Two proposed lower bounds for one electron and charges 3/2 and 3/2 at R = 1.2

In atomic units and in the continuum, h = −∇²/2 − 3/(2r₁) − 3/(2r₂), with the centres fixed 1.2 apart. E is its lowest level.
Test these claims.
(a) Give the centres 3/5 and 2/5 of the kinetic energy: E ≥ −(9/8)/(3/5) − (9/8)/(2/5).
(b) The 1s orbital of the first centre is that atom's exact ground state, so perturbing it to first order gives E ≥ −9/8 − (3/2)·(1 − 2.8·e^(−3.6))/1.2.

Final and intermediate bounds are rounded outwards (lower ones down, upper ones up) unless marked otherwise, with their coefficients and those of P rounded in the safe direction. Gaps come from the printed bounds.

1. A bound that holds. Put ξ = (r₁ + r₂)/1.2, η = (r₂ − r₁)/1.2, x = η² and ψ = (ξ + c)^σ·e^(−pξ)P(x), with σ = 3.6/(2p) − 1. Then hψ/ψ + 2p²/1.2² = (GP/P − f)/(2r₁r₂), where y = 1/(ξ + c),
f = σ[2pc + σ + 1 − 2(p(c² − 1) + cσ)y + (σ − 1)(c² − 1)y²] and GP = (1 − x)(p²P − 2P′ − 4xP″) + 4xP′.
By Barta's inequality, P > 0 and GP ≥ P·max f prove that h is at least −2p²/R², with R the distance between the centres. P comes from the power series, and a polynomial is nonnegative on [0, 1] if its coefficients' running sums are.
At p = 1.37, σ = 3.6/2.74 − 1 ≈ 0.31387, and c = 0.9 gives f ≤ 1.187 − 0.013y + 0.041y² ≤ 1.192 for 0 < y ≤ 1/1.9.
P = 1 + 0.3424x + 0.0343x² has GP − 1.192P = 0.0001 + 0.00040976x + 0.06684151x² − 0.06437767x³, with running sums 0.0001, 0.00050976, 0.06735127, 0.0029736.
So E ≥ −2·1.37²/1.2² ≥ −2.6069.

2. A trial state. Take e^(−1.25ξ)Y with Y = 1 + 0.4η². The volume element is (ξ² − η²)dξ dη. So for charges Z₁ and Z₂ and a decay rate w in ξ, ⟨h⟩ = 2⟨w²(ξ² − 1) + (1 − η²)Y′²/Y² − R(Z₁ + Z₂)ξ − R(Z₁ − Z₂)η⟩/(R²⟨ξ² − η²⟩), with separate averages over ξ and η. The weight e^(−2.5ξ) on ξ > 1 gives ⟨ξ⟩ = 1.4 and ⟨ξ²⟩ = 2.12. Also
Y² = 1 + 0.8η² + 0.16η⁴ and (1 − η²)Y′² = 0.64η² − 0.64η⁴.
The weight Y² has mean 487/375 on |η| < 1, and gives ⟨η²⟩ = 1355/3409 and ⟨(1 − η²)Y′²/Y²⟩ = 32/487. So
⟨h⟩ ≈ 2(1.25²·1.12 + 0.0657084 − 3.6·1.4)/(1.2²(2.12 − 0.397477)), and ⟨h⟩ ≤ −2.5997.

3. The claims.
(a) comes to −4.6875, and is sound. The best share for the first is 1/2, which gives −9/2.
(b) comes to −2.2794 (rounded down), and is false: the trial state lies at least 0.3203 below it. E is concave in the second charge, so its tangent is an upper bound.

Result: −2.6069 ≤ E ≤ −2.5997. Relative to the trial state's total binding, 2.5997, the gaps are 0.28% (local energy) and 80.3% (claim (a)).